Certified correlations of a spin-½ Heisenberg strip with four sites, one triangle and one square per cell

Each cell n ∈ ℤ has spins aₙ, bₙ, cₙ and dₙ of length ½ (ħ = 1), and

H = Σₙ [0.5 (aₙ·bₙ + bₙ·cₙ + cₙ·dₙ + dₙ·aₙ₊₁) + aₙ·cₙ + dₙ·dₙ₊₁].

Bound the mean of O = dₙ·dₙ₊₁, averaged over n, in every ground state, and then other correlations.

Bounds, including those on probabilities, are rounded outwards (lower ones down, upper ones up). Widths and probabilities come from the printed bounds.

The spectrum of O runs from −0.75 to 0.25. A matrix-product state of bond dimension χ = 48 has energy at most U = −1.2921 per cell. A ground state of H is a trial state for H + tΣₙO, so if that operator's energy is at least L(t), then t⟨O⟩ ≥ L(t) − U.

For t = −1, that operator is the sum of the translates of

K = 0.5 a₂·b₂ + 0.5 b₂·c₂ + a₂·c₂ + (1/6) c₁·d₁ + (1/3) c₂·d₂ + 0.5 d₁·a₂.

The sectors of K begin at −1 for total spin 0, −0.995 for 1, −0.750 for 2 and 0.75 for 3. So ⟨O⟩ ≤ (−1 + 1.2921)/(−1) ≤ −0.292.

Averaged over translations, any state's density matrix on the consecutive sites c₁, d₁, a₂, b₂, c₂, d₂, a₃, b₃, c₃, d₃, a₄ (written c₁…a₄) has equal marginals on its first and last seven spins. Minimizing the energy over all such matrices, at round values of t picked with hindsight from the optimization below, gives:

t | L(t) | ⟨O⟩
−2 | −1.034 | ≤ −0.129
−1 | −0.971 | ≤ −0.321
−0.5 | −1.140 | ≤ −0.304
2 | −2.298 | ≥ −0.503
5 | −3.776 | ≥ −0.497
10 | −6.265 | ≥ −0.498

With t optimized for each side, and shown rounded, the interval closes as follows. Each row rests on separate certificates, which are not printed. At infinite t, H drops out, which leaves a bound on O alone, such as an end of its spectrum. Widths are fractions of the operator's spectral range.

best cluster tried of each length, by L(0) | L(0) | best t (lower, upper) | ⟨O⟩ | width | time
d₁…d₂ | −1.622 | ∞, −1.194 | −0.75 to −0.260 | 49% | 0.05 s
c₁…d₂ | −1.577 | ∞, −1.0479 | −0.75 to −0.293 | 46% | 0.07 s
c₁…a₃ | −1.575 | ∞, −1.046 | −0.75 to −0.298 | 45% | 0.08 s
a₁…d₂ | −1.575 | ∞, −1.04 | −0.75 to −0.300 | 45% | 0.1 s
d₁…d₃ | −1.355 | 8.62, −0.80 | −0.498 to −0.326 | 17% | 0.3 s
c₁…d₃ | −1.353 | 6.04, −0.801 | −0.497 to −0.328 | 17% | 0.6 s
c₁…a₄ | −1.352 | 5.6, −0.808 | −0.497 to −0.328 | 17% | 2 s

Without any U, c₁…a₄ allows −0.501 to 0.25; with U = −0.775 (χ = 1), −0.501 to 0.101; with U = −1.127 (χ = 2), −0.501 to −0.163; with U = −1.277 (χ = 4), −0.499 to −0.310.

The same method bounds other means. The last two columns, from the density matrix that gives L(0) and from the trial state, are uncertified.

operator | spectral range | proved on c₁…a₄ | width | at L(0) | trial state
aₙ·bₙ | 1 | −0.433 to 0.242 | 68% | −0.015 | 0.024
bₙ·cₙ | 1 | −0.433 to 0.242 | 68% | −0.015 | −0.060
aₙ·cₙ | 1 | −0.747 to −0.485 | 26% | −0.678 | −0.673
cₙ·dₙ | 1 | −0.398 to −0.035 | 36% | −0.214 | −0.201
dₙ·aₙ₊₁ | 1 | −0.398 to −0.035 | 36% | −0.214 | −0.211
dₙ·dₙ₊₁ | 1 | −0.497 to −0.328 | 17% | −0.444 | −0.396
bₙ·dₙ | 1 | −0.367 to 0.249 | 62% | 0.001 | 0.046
cₙ·aₙ₊₁ | 1 | −0.117 to 0.203 | 32% | 0.070 | 0.067
dₙ·bₙ₊₁ | 1 | −0.367 to 0.249 | 62% | 0.001 | −0.044

These averages over n have consequences. The spins aₙ and cₙ are entangled for at least some n, as −0.485 < −0.25, the limit for separable states, and form a singlet with mean probability 73.5 to 99.7%. The spins dₙ and dₙ₊₁ are entangled for at least some n, as −0.328 < −0.25, and form a singlet with mean probability 57.8 to 74.7%. The signs of ⟨aₙ·bₙ⟩, ⟨bₙ·cₙ⟩, ⟨bₙ·dₙ⟩, ⟨cₙ·aₙ₊₁⟩ and ⟨dₙ·bₙ₊₁⟩ stay open.